Lowest level of a polyomino of 13 squares with free and hard walls

· · A B · ·
· · C D E F
G H I J · ·
K L M · · ·

In the union of these 13 unit squares, a particle has the energy ∫|∇ψ|² + ∮αψ², so that ∂ψ/∂n + αψ = 0 on the boundary. Here α = ∞ (hard, ψ = 0) along the left of GK, the right of M and the bottom of EF; and α = 0 (free, or Neumann) on every other wall. Bound the lowest eigenvalue λ, in the continuum. Then bound the probabilities of some well-occupied squares.

Bounds, including those on probabilities, are rounded outwards (lower ones down, upper ones up). Gaps and the probabilities' ranges come from the printed bounds.

Along a straight run of squares, the energy per unit probability is at least the lowest level of an interval with the same length and end coefficients.

direction | runs | length | α at the ends | level ≥
along x | AB | 2 | 0, 0 | 0
along x | CDEF | 4 | 0, 0 | 0
along x | GHIJ | 4 | 0, ∞ | 0.154
along x | KLM | 3 | ∞, ∞ | 1.096
along y | ACIM | 4 | 0, 0 | 0
along y | BDJ | 3 | 0, 0 | 0
along y | E, F | 1 | 0, ∞ | 2.467
along y | GK, HL | 2 | 0, 0 | 0

No square's two runs are cheaper than A's, so slicing gives only λ ≥ 0.

From above, try a piecewise bilinear ψ with these corner values:

 ·  · 17 16 15  ·  ·
 ·  · 15 13  9  1  0
 0  3  7  8  0  0  0
 0  3  4  0  4  ·  ·
 0  2  2  0  ·  ·  ·

Summed over A to M, ∫|∇ψ|² = (52 + 168 + 264 + 526 + 310 + 4 + 54 + 60 + 220 + 192 + 40 + 16 + 64)/6 = 985/3 and ∫ψ² = (8398 + 6402 + 4290 + 2284 + 364 + 4 + 108 + 678 + 916 + 384 + 76 + 280 + 112)/36 = 6074/9. So λ ≤ 2955/6074 ≤ 0.4865.

Hersch's method gives each shared edge its own number p, and adds p∫ψ² over that edge to the energy on one side and −p∫ψ² on the other, which changes nothing in total. Each square then separates into intervals with these Robin coefficients at their ends (α at walls), and λ is at least the lowest square's level. The table gives each interval's two coefficients and its ground state, with rounded constants and coordinates measured within the square, and adds up the exact levels, each rounded down.

square | x ends: ground state | y ends: ground state | level ≥
A | (0, 0.12): cos(0.340x) | (0.17, 0): cos(0.401(1−y)) | 0.115 + 0.160 = 0.275
B | (−0.12, 0): cosh(0.353(1−x)) | (0.46, 0): cos(0.630(1−y)) | −0.125 + 0.397 = 0.272
C | (0, 0.07): cos(0.262x) | (0.49, −0.17): cos(0.462y − 0.81) | 0.068 + 0.213 = 0.281
D | (−0.07, 1.47): sin(0.931(1−x) + 0.56) | (−0.06, −0.46): cosh(0.769y − 0.078) | 0.866 − 0.592 = 0.274
E | (−1.47, 1.33): cosh(1.48(1−x) + 1.5) | (∞, 0): sin(πy/2) | −2.185 + 2.467 = 0.282
F | (−1.33, 0): cosh(1.48(1−x)) | (∞, 0): sin(πy/2) | −2.180 + 2.467 = 0.287
G | (∞, −0.94): sin(0.422x) | (0.12, 0): cos(0.340(1−y)) | 0.177 + 0.115 = 0.292
H | (0.94, −0.51): sinh(0.208x + 0.22) | (0.36, 0): cos(0.566(1−y)) | −0.044 + 0.320 = 0.276
I | (0.51, −0.24): cos(0.368x − 0.95) | (1.32, −0.49): sin(0.378y + 0.28) | 0.135 + 0.143 = 0.278
J | (0.24, 0): cos(0.471(1−x)) | (0, 0.06): cos(0.243y) | 0.221 + 0.058 = 0.279
K | (∞, −0.86): sin(0.639x) | (0, −0.12): cosh(0.353y) | 0.408 − 0.125 = 0.283
L | (0.86, 0.02): cos(0.828x − 0.80) | (0, −0.36): cosh(0.638y) | 0.686 − 0.408 = 0.278
M | (−0.02, ∞): sin(1.56(1−x)) | (0, −1.32): cosh(1.47y) | 2.427 − 2.155 = 0.272

Hence λ ≥ 0.272, set by B and M. Subdividing tightens this. Each row below uses the optimal p on its grid for the lower bound, and Rayleigh–Ritz with piecewise biquadratic functions for the upper one. Graded parts grow as 1:3:5:… from both ends.

parts per side | numbers p | functions | lower | upper | gap/upper | time
1 | 16 | 60 | 0.277 | 0.416 | 33% | 7 ms
2 equal | 84 | 226 | 0.310 | 0.401 | 23% | 20 ms
4 graded | 376 | 870 | 0.344 | 0.384 | 10% | 40 ms
8 graded | 1584 | 3406 | 0.361 | 0.378 | 4.5% | 0.1 s
16 graded | 6496 | 13470 | 0.3682 | 0.3750 | 1.8% | 0.7 s

Add a potential ±v where the ground state has probability P. As a trial state it gives λ(±v) ≤ λ ± vP, so with λ ≤ 0.3750, Hersch's lower bounds on λ(+v) and λ(−v) confine P.

place | v | λ(+v) ≥ | λ(−v) ≥ | proved range of P | best trial state
A | 0.5 | 0.4965 | 0.1967 | 24.3% to 35.7% | 30.4%
B | 0.5 | 0.4728 | 0.2243 | 19.5% to 30.2% | 25.0%
C | 0.5 | 0.4455 | 0.2735 | 14.1% to 20.3% | 17.2%
D | 1 | 0.4616 | 0.2429 | 8.6% to 13.3% | 10.6%